Handy–Bessis bounds for the potential −30x² on −1 < x < 1

A particle is held in −1 < x < 1 by hard walls, where ψ = 0. It has H = ½p² + V, with V = −30x² and ħ = m = 1. Bound the lowest level, E₀.

Bounds, including derived ones, are rounded outwards (lower ones down, upper ones up). Widths and widening factors come from the printed numbers.

The lowest state has no node, so μₜ = ∫xᵗψ dx are the moments of a positive measure. For a test function h, (H − E)h = R with
  R = −0.5h″ + (−30x² − E)h.
At E = E₀, ∫Rψ dx = −σh(−1) − σh(1), where σ = 0.5|ψ′| at x = 1. Taking h = xᵗ for even t gives
  −30μₜ₊₂ − Eμₜ − 0.5t(t − 1)μₜ₋₂ + 2σ = 0
With μ₀ = 1, in terms of E and μ₂,
  σ = 0.5E + 15μ₂
  μ₄ = (−1 + E + 30μ₂ − Eμ₂)/30
  μ₆ = (31E − E² + 720μ₂ − 30Eμ₂ + E²μ₂)/900
  μ₈ = (450 + 450E − 31E² + E³ + 13500μ₂ − 270Eμ₂ + 30E²μ₂ − E³μ₂)/27000
  μ₁₀ = (510E + 390E² + 31E³ − E⁴ + 205200μ₂ + 11700Eμ₂ − 570E²μ₂ − 30E³μ₂ + E⁴μ₂)/810000

Their Hankel matrix must be positive, also when weighted by 1 − x². For instance,
  μ₄ − μ₂² = (−1 + E + 30μ₂ − Eμ₂ − 30μ₂²)/30 ≥ 0
  μ₂μ₆ − μ₄² = (−1 + 2E − E² + 60μ₂ − 31Eμ₂ + E²μ₂ − 180μ₂² + 30Eμ₂²)/900 ≥ 0
Where that fails, some h has R > 0 and is not negative at a wall, which the integral above forbids at E₀. At E = −6.5,
  h = x⁸ − 2.1x⁶ + 0.4x⁴ + 0.6x² + 0.101
  h″ = 56x⁶ − 63x⁴ + 4.8x² + 1.2
  R = −30x¹⁰ + 69.5x⁸ − 53.65x⁶ + 16.1x⁴ − 1.53x² + 0.0565
R is positive for −1 < x < 1, with minimum 0.0090 at x ≈ ±0.740. As h > 0 too, the local energy E + R/h exceeds E, and E₀ > −6.5 (Barta).
At E = −6.16,
  h = −x¹² + 3.28x¹⁰ − 2x⁸ − 1.858x⁶ + 0.167x⁴ + 1.2138x² + 0.19724
  h″ = −132x¹⁰ + 295.2x⁸ − 112x⁶ − 55.74x⁴ + 2.004x² + 2.4276
  R = 30x¹⁴ − 104.56x¹² + 146.2048x¹⁰ − 104.18x⁸ + 39.54472x⁶ − 7.51528x⁴ + 0.557808x² + 0.0011984
R is positive for −1 < x < 1, with minimum 5.4×10⁻⁴ at x ≈ ±0.791. Also h > 0, so E₀ > −6.16.
At E = −5.9,
  h = −x⁸ + 2x⁶ − 0.4x⁴ − 0.513x² − 0.0865
  h″ = −56x⁶ + 60x⁴ − 4.8x² − 1.026
  R = 30x¹⁰ − 65.9x⁸ + 51.8x⁶ − 16.97x⁴ + 1.9683x² + 0.00265
R is positive for −1 < x < 1, with minimum 0.0016 at x ≈ ±0.575. Here h(1) = 0.0005, and h changes sign just inside the walls. Kept only where h < 0, so that hR < 0, the test function is a trial state of energy below E, so E₀ < −5.9.
At E = −6.14,
  h = x¹² − 3.28x¹⁰ + 1.9x⁸ + 2.06x⁶ − 0.21x⁴ − 1.2653x² − 0.20469
  h″ = 132x¹⁰ − 295.2x⁸ + 106.4x⁶ + 61.8x⁴ − 2.52x² − 2.5306
  R = −30x¹⁴ + 104.54x¹² − 143.1392x¹⁰ + 97.466x⁸ − 34.2516x⁶ + 5.7696x⁴ − 0.368242x² + 0.0085034
R is positive for −1 < x < 1, with minimum 2.6×10⁻⁴ at x ≈ ±0.876. Here h(1) = 0.00001, and h changes sign just inside the walls, so E₀ < −6.14.
The table has the best bounds found as more moments are used, each with an exactly checked h. Diagonalization guides the search for E. The interval's width is relative to the first excitation energy, E₁ − E₀ ≈ 0.466.

moments up to | largest parity block | E₀ | width | seconds
x² | 1 | ≥ −30.10 | — | 0.03
x⁴ | 2 | ≥ −19.09 | — | 0.04
x⁶ | 2 | [−8.43, 1.25] | 21 | 0.04
x⁸ | 3 | [−8.25, −2.93] | 11 | 0.04
x¹⁰ | 3 | [−6.37, −5.98] | 0.84 | 0.05
x¹² | 4 | [−6.37, −6.00] | 0.79 | 0.05
x¹⁴ | 4 | [−6.157, −6.141] | 0.034 | 0.07
x¹⁶ | 5 | [−6.1530, −6.143] | 0.021 | 0.05
x²⁰ | 6 | [−6.14924, −6.14910] | 3.0×10⁻⁴ | 0.08
x²⁴ | 7 | [−6.1491610, −6.1491596] | 3.0×10⁻⁶ | 0.09

With moments up to x¹⁰: leaving out the matrix weighted by 1 − x² widens the interval to [−8.25, −5.98], by a factor of 5.8.

E₀ is concave in the coefficient of x² in V, with slope ⟨x²⟩. The same method gives E₀ ≥ −6.3795547 at −30.6 and E₀ ≥ −5.9215986 at −29.4. The chords to E₀ ≤ −6.1491596 at −30 put ⟨x²⟩ in [0.3792, 0.3840], and diagonalization gives 0.3816.

Let E* be the lowest level for odd states. With test functions x h,
  R = −0.5h″ − x⁻¹h′ + (−30x² − E)h
  −30μₜ₊₂ − Eμₜ − 0.5t(t + 1)μₜ₋₂ + 2σ = 0
  σ = 0.5E + 15μ₂
  μ₄ = (−3 + E + 30μ₂ − Eμ₂)/30
  μ₆ = (33E − E² + 600μ₂ − 30Eμ₂ + E²μ₂)/900
At E = −5.78,
  h = −x¹⁰ + 4.4x⁸ − 5x⁶ − 0.17x⁴ + 1.05x² + 0.7204
  h′ = −10x⁹ + 35.2x⁷ − 30x⁵ − 0.68x³ + 2.1x
  h″ = −90x⁸ + 246.4x⁶ − 150x⁴ − 2.04x² + 2.1
  R = 30x¹² − 137.78x¹⁰ + 230.432x⁸ − 182.2x⁶ + 72.5174x⁴ − 13.843x² + 1.013912
R is positive for −1 < x < 1, with minimum 0.0051 at x ≈ ±0.749. Also h > 0, so E* > −5.78.
At E = −5.4,
  h = −x⁸ + x⁶ + 1.6x⁴ − 1.16x² − 0.439
  h′ = −8x⁷ + 6x⁵ + 6.4x³ − 2.32x
  h″ = −56x⁶ + 30x⁴ + 19.2x² − 2.32
  R = 30x¹⁰ − 35.4x⁸ − 6.6x⁶ + 22.44x⁴ − 9.094x² + 1.1094
R is positive for −1 < x < 1, with minimum 0.0087 at x ≈ ±0.549. Here h(1) = 0.001, and h changes sign just inside the walls, so E* < −5.4.
Moments up to x²⁴ put E* in [−5.68340490, −5.68340450], and E* − E₀ in [0.4657547, 0.4657565].